Three electrons on a sphere around a monopole

Three electrons move on a continuous sphere of radius R = 1 bohr, pierced evenly by three flux quanta (all Landau levels, no Zeeman term). In units of R and ħ²/mR², and with kinetic momenta π, H = Σ½πᵢ² + ΣV over three pairs, with V = 1/r along the chord r. E is the lowest level with S = 1/2, L = 5/2.

Bounds are rounded outwards (lower ones down, upper ones up). Gaps come from the printed numbers.

Shells l = 3/2, 5/2, 7/2, 9/2, … have energies 0.75, 3.25, 6.75, 11.25, … This symmetry first occurs in the configuration (3/2)³, and has 1, 4, 4, 3, 2, 8, 2, … multiplets at kinetic energies 2.25, 4.75, 7.25, 8.25, 9.75, 10.75, 12.75, … So r ≤ 2 gives E ≥ 2.25 + 3 × 0.5 = 3.75.

In Legendre polynomials 1/r = ΣPₖ and r = 4/3 − (4/5)P₁ − (4/21)P₂ − (4/45)P₃ − … By exchange symmetry and angular momentum J, that state and the first of some other symmetries have these numbers of pairs.
pair | J | ⟨1/r⟩ = ⟨P₀⟩ + ⟨P₁⟩ + … | ⟨r⟩ | S = 1/2, L = 5/2 | S = 3/2, L = 3/2 | S = 1/2, L = 3/2 | S = 1/2, L = 7/2
(3/2)², antisymmetric | 0 | 1 − 3/5 + 1/5 − 1/35 = 4/7 | 16/9 | 0 | 1/2 | 5/4 | 0
(3/2)², antisymmetric | 2 | 1 − 3/25 − 3/25 − 1/175 = 132/175 | 2288/1575 | 3/2 | 5/2 | 1/4 | 3/2
(3/2)², symmetric | 1 | 1 − 11/25 + 1/25 + 3/175 = 108/175 | 176/105 | 7/10 | 0 | 9/20 | 0
(3/2)², symmetric | 3 | 1 + 9/25 + 1/25 + 1/1225 = 1716/1225 | 2288/2205 | 4/5 | 0 | 21/20 | 3/2
For S = 1/2, L = 5/2, first order is 2.25 + 1 × (1.1314 + 0.4320 + 1.1207), so E ≤ 4.935. Bazley's V ≥ Π(ΠV⁻¹Π)⁻¹Π, with Π projecting on this configuration, puts 1/⟨r⟩ for ⟨1/r⟩, giving 2.25 + 1 × (1.0326 + 0.4176 + 0.7710) ≈ 4.471. The untouched levels start at 4.75, so E ≥ 4.471.

Projecting V + c on all products under a kinetic cut leaves the others above cut − 3c. For example 1/(V + 10.6) ≈ 0.0867 − 0.00615P₁ − 0.00522P₂ − 0.00453P₃ − … Against Rayleigh–Ritz there, relative to the Coulomb shift 2.49:
cut | multiplets | c | lower | upper | gap | time
7.25 | 5 | 0.8 | 4.632 | 4.788 | 6.3% | 30 ms
10.75 | 14 | 2 | 4.684 | 4.759 | 3.0% | 50 ms
16.75 | 39 | 4 | 4.706 | 4.744 | 1.5% | 0.15 s
24.25 | 81 | 6.5 | 4.715 | 4.740 | 1.0% | 0.38 s
36.75 | 174 | 10.6 | 4.720 | 4.738 | 0.72% | 2.5 s
At the last cut c = 0 would give 4.703. Altogether 4.720 ≤ E ≤ 4.738. In the trial state's main configurations, the projected (and trial) state has weight 0.958 (0.953) in (3/2)³, 0.036 (0.040) in (3/2)²(5/2), 0.004 (0.004) in (3/2)(5/2)² and 0.001 (0.001) in (3/2)(5/2)(7/2), and its pairs average P₁ ≈ −0.145 (−0.147), P₂ ≈ −0.063 (−0.066) and P₃ ≈ −0.004 (−0.005).

The same method encloses those other symmetries' lowest levels.
symmetry | first in | first order | lowest level | against E
S = 3/2, L = 3/2 | (3/2)³ | 2.25 + 1 × (0.2857 + 1.8857) ≈ 4.421 | [4.38776, 4.38852] | 0.33148 to 0.35024 below
S = 1/2, L = 3/2 | (3/2)³ | 2.25 + 1 × (0.7143 + 0.1886 + 0.2777 + 1.4709) ≈ 4.902 | [4.668, 4.699] | 0.021 to 0.070 below
S = 1/2, L = 7/2 | (3/2)³ | 2.25 + 1 × (1.1314 + 2.1012) ≈ 5.483 | [5.102, 5.143] | 0.364 to 0.423 above